Six quantum particles joined as a network of 11 bonds: bounds from springs

Six distinguishable particles of mass 1 move in the two-dimensional continuum at zero total momentum. They are bonded along 12, 14, 15, 16, 23, 24, 25, 34, 35, 45, 56, and H = Σpᵢ²/2mᵢ + Σ_bonds v(r), with ħ = 1. Bound the ground-state energy E for v = −1/r and v = r⁶.

Bounds are rounded outwards (lower ones down, upper ones up), and the constants in their formulas in the safe direction. Percentages come from the printed numbers.

If the kinetic energy is at least Σap², with each p conjugate to its bond, then E is at least the sum of the lowest levels e(a) of ap² + v. The naive split divides each particle's 1/2m equally among its bonds. Any springs kr²/2 on the bonds give a split that wastes nothing: if their ground state has ⟨r²⟩ = D on a bond, then a = kD²/2 and p = Σₗ⟨rₗ·r⟩pₗ/⟨r²⟩ (optimized Hall–Post). In the tables D, a and e are rounded down in turn, and sums count each bond of a row. For k = 1 the normal modes' z = ω² solve (z − 5)(z − 6)(z³ − 11z² + 37z − 37) = 0, and are 1.83, 3.69, 5, 5.48, 6, so Σω = ΣD ≈ 10.30.
bonds | naive a | D | a
12, 14 | 1/8 + 1/8 = 1/4 | 0.92084 | 0.42397
15 | 1/8 + 1/10 = 9/40 | 0.86444 | 0.37362
16 | 1/8 + 1/4 = 3/8 | 1.06398 | 0.56602
23, 34 | 1/8 + 1/6 = 7/24 | 0.95815 | 0.45902
24 | 1/8 + 1/8 = 1/4 | 0.89442 | 0.39999
25, 45 | 1/8 + 1/10 = 9/40 | 0.86757 | 0.37633
35 | 1/6 + 1/10 = 4/15 | 0.93758 | 0.43952
56 | 1/10 + 1/4 = 7/20 | 1.04654 | 0.54762

For v = −1/r, scaling gives e(a) = −1/a. The best springs obey k ∝ 1/D^(3/2), solved by iteration (0.05 s) and rounded.
bond | naive e | e at k = 1 | tuned k | D | a | e
12 (×2) | −4.000 | −2.359 | 0.88 | 0.9827 | 0.4249 | −2.354
15 | −4.445 | −2.677 | 0.95 | 0.9334 | 0.4138 | −2.417
16 | −2.667 | −1.767 | 0.53 | 1.3830 | 0.5068 | −1.974
23 (×2) | −3.429 | −2.179 | 0.81 | 1.0408 | 0.4387 | −2.280
24 | −4.000 | −2.501 | 0.95 | 0.9335 | 0.4139 | −2.417
25 (×2) | −4.445 | −2.658 | 1 | 0.9039 | 0.4085 | −2.448
35 | −3.750 | −2.276 | 0.84 | 1.0165 | 0.4339 | −2.305
56 | −2.858 | −1.827 | 0.55 | 1.3493 | 0.5006 | −1.998
Summing over bonds gives E ≥ −41.468 (naive), −25.440 (k = 1) and −25.275 (tuned k). Parabolas α + 1.83 kr²/2 that touch v lie above it, so envelope theory gives Σα + Σω ≤ −18.932 + 9.327 × √1.83, and E ≤ −6.314. A Gaussian with variances sD has ⟨H⟩ ≤ 2.3317/s − 13.603/√s, so E ≤ −19.839 at s = 0.118. Write it as exp(−ρ²/4s). Any function of this hyperradius ρ sees at most −0.93268∇² − 39.693/ρ in 10 dimensions, the operator that reproduces those terms, so E ≤ −20.854. A sum of 50 Gaussians reaches −22.358 (9.4 s).
Thus −25.275 ≤ E ≤ −22.358. Relative to the best upper bound, the three splits fall short by 85%, 14% and 13%, and the envelope misses by 72%. Tuning the springs closes 5% of the gap left at k = 1.

For v = r⁶, scaling gives e(a) ≥ 2.60938 a^(3/4). The best springs obey k ∝ D², solved by iteration (0.05 s) and rounded.
bond | naive e | e at k = 1 | tuned k | D | a | e
12 (×2) | 0.922 | 1.3710 | 0.85 | 1.00414 | 0.42852 | 1.3820
15 | 0.852 | 1.2469 | 0.76 | 0.94720 | 0.34093 | 1.1642
16 | 1.250 | 1.7027 | 1 | 1.08807 | 0.59194 | 1.7609
23 (×2) | 1.035 | 1.4551 | 0.89 | 1.02952 | 0.47166 | 1.4851
24 | 0.922 | 1.3124 | 0.81 | 0.98294 | 0.39129 | 1.2909
25 (×2) | 0.852 | 1.2537 | 0.78 | 0.95897 | 0.35865 | 1.2093
35 | 0.968 | 1.4085 | 0.87 | 1.01189 | 0.44540 | 1.4226
56 | 1.187 | 1.6611 | 0.98 | 1.07658 | 0.56792 | 1.7070
Summing over bonds gives E ≥ 10.797 (naive), 15.4912 (k = 1) and 15.4984 (tuned k). Parabolas α + 2.67 kr²/2 that touch v lie below it, so envelope theory gives Σα + Σω ≥ −5.224 + 9.575 × √2.67, and E ≥ 10.421. A Gaussian with variances sD has ⟨H⟩ ≤ 2.3938/s + 544.46 s³, so E ≤ 16.313 at s = 0.196. Functions of its hyperradius see at most −0.95752∇² + 0.32409 ρ⁶ in 10 dimensions, so E ≤ 15.996. A sum of 50 Gaussians reaches 15.784 (7.5 s).
Thus 15.4984 ≤ E ≤ 15.784. Relative to the best upper bound, the three splits fall short by 32%, 1.9% and 1.8%, and the envelope misses by 34%. Tuning the springs closes 2% of the gap left at k = 1.